Replacing the long-range repulsion in [5]dendralene by a short-range lower bound

The molecule is C₁₀H₁₂, with the SMILES C=CC(=C)C(=C)C(=C)C=C. Its 10 carbons, numbered in that order, have one π orbital each, and the nine bonds are 1–2–3–4, 5–6, 7–8, 9–10, 3–5, 5–7 and 7–9. The Hamiltonian is H = −Σ tᵢⱼhᵢⱼ + U Σ nᵢ↑nᵢ↓ + Σ Vᵢⱼ(nᵢ − 1)(nⱼ − 1), where hᵢⱼ = Σσ (c†ᵢσ cⱼσ + h.c.) hops along a bond. The hopping tᵢⱼ is 2.2 eV on 2–3, 3–5, 5–7 and 7–9, and 2.6 eV on the other bonds, with U = 11.26 eV. The geometry is idealized as flat, with bonds of 1.4 Å and 120° angles; 1–2–3–5, 2–3–5–7, 3–5–7–9 and 5–7–9–10 are trans. The last sum has each pair of atoms once. At r Å apart, Vᵢⱼ is Ohno's form U/√(1 + (Ur/14.4)²) rounded to 0.01 eV, which at the shortest distances gives 7.59 eV at 1.40 Å, 5.25 eV at 2.425 Å and 4.68 eV at 2.80 Å.

E₀ is the lowest energy of this finite Pariser–Parr–Pople model with 10 π electrons. How much of the repulsion can a short-range model keep, while staying below it as an operator?

Bounds are rounded outwards (lower ones down, upper ones up), and the uniform repulsion W is rounded down. Errors come from the printed numbers.

Up to one-body terms the repulsion is ½Σᵢⱼ Vᵢⱼnᵢnⱼ, with Vᵢᵢ = U. Its rows for inequivalent atoms are:
atom 1: 11.26, 7.59, 5.25, 4.68, 3.67, 3.28, 2.87, 2.77, 2.31, 1.95
atom 2: 7.59, 11.26, 7.59, 5.25, 5.25, 4.68, 3.67, 3.28, 2.87, 2.31
atom 3: 5.25, 7.59, 11.26, 7.59, 7.59, 5.25, 5.25, 4.68, 3.67, 2.87
atom 4: 4.68, 5.25, 7.59, 11.26, 5.25, 3.67, 4.68, 5.25, 3.28, 2.77
atom 5: 3.67, 5.25, 7.59, 5.25, 11.26, 7.59, 7.59, 5.25, 5.25, 3.67
atom 6: 3.28, 4.68, 5.25, 3.67, 7.59, 11.26, 5.25, 3.67, 4.68, 3.28

Put xᵢ = nᵢ − 1, so that Σxᵢ = 0; all eigenvalues below are on such neutral vectors. If V − W is positive semidefinite on them, dropping ½x·(V − W)x can only lower the energy. This is Onsager's argument, and it leaves the repulsion W and a one-body potential. The simpler model's ground state, tried in the full H, also gives an upper bound. A uniform on-site W can be as large as V's least eigenvalue, 1.737 eV, whose charge pattern is (0.09, −0.24, 0.47, −0.15, −0.57, 0.22, 0.47, −0.15, −0.24, 0.09). With W = 1.73 eV, the dropped term's mean in H's numerical ground state is spread over V's eigenvectors as follows.

eigenvalue v | ⟨x²⟩ along it | ½(v − 1.73)⟨x²⟩
1.737 | 0.6546 | 0.002
2.203 | 0.6973 | 0.165
3.196 | 0.6321 | 0.463
4.019 | 0.5792 | 0.663
4.689 | 0.5020 | 0.743
6.179 | 0.1501 | 0.334
8.935 | 0.1922 | 0.692
10.013 | 0.1028 | 0.426
17.318 | 0.0199 | 0.155

A small semidefinite program then chooses, for each of three ranges, a W that is positive semidefinite on neutral vectors and makes that mean nearly least, and V − W ⪰ 0 is checked exactly after rounding. The table has one entry of each symmetry class where some W isn't 0.

atom or pair | V | W on-site | W up to one bond | W up to two bonds
1 | 11.26 | 4.70 | 5.77 | 6.30
2 | 11.26 | 0.96 | 4.38 | 3.64
3 | 11.26 | 1.35 | 4.38 | 5.90
4 | 11.26 | 3.29 | 4.97 | 4.78
5 | 11.26 | 0.70 | 2.31 | 6.25
6 | 11.26 | 5.18 | 5.13 | 6.71
1–2 | 7.59 | 0 | 1.60 | 1.51
2–3 | 7.59 | 0 | 1.40 | 1.92
3–4 | 7.59 | 0 | 1.63 | 1.90
3–5 | 7.59 | 0 | 0.99 | 2.95
5–6 | 7.59 | 0 | 0.44 | 2.86
1–3 | 5.25 | 0 | 0 | 0.79
2–4 | 5.25 | 0 | 0 | −0.43
2–5 | 5.25 | 0 | 0 | 0.28
3–6 | 5.25 | 0 | 0 | 1.13
3–7 | 5.25 | 0 | 0 | 0.74
4–5 | 5.25 | 0 | 0 | 0.87

Each interacting model's energy is certified by Barta's inequality in Lieb's cone of spin-reflection-positive states, in about 0.2 s. The best determinant found gives −19.492 eV, which is 1.617 eV above the last row's upper bound. Errors are measured from that bound, as shares of this correlation energy.

W | largest eigenvalue of V − W | dropped term's mean in H's state | Σ⟨nᵢ↑nᵢ↓⟩ in the simpler model | E₀ ≥ | E₀ ≤ | lower bound's error
none (Hartree) | 17.32 | 6.697 | 2.50 | −29.386 | −19.322 | 512%
uniform on-site | 15.59 | 3.643 | 2.16 | −25.354 | −20.371 | 263%
on-site | 14.93 | 2.208 | 1.95 | −23.635 | −20.718 | 156%
up to one bond | 10.09 | 0.918 | 1.85 | −22.106 | −21.016 | 62%
up to two bonds | 9.81 | 0.530 | 1.81 | −21.676 | −21.068 | 35%
all of V | 0.00 | 0.000 | 1.77 | −21.110 | −21.109 | –

Cutting V off in the fluctuations x, while keeping the one-body potential, isn't safe. Taking U alone or U and the bonds' Vᵢⱼ as W leaves least eigenvalues of −9.52 and −10.99 eV in V − W, and gives energies of about −12.148 and −23.735 eV, the first of which is above E₀.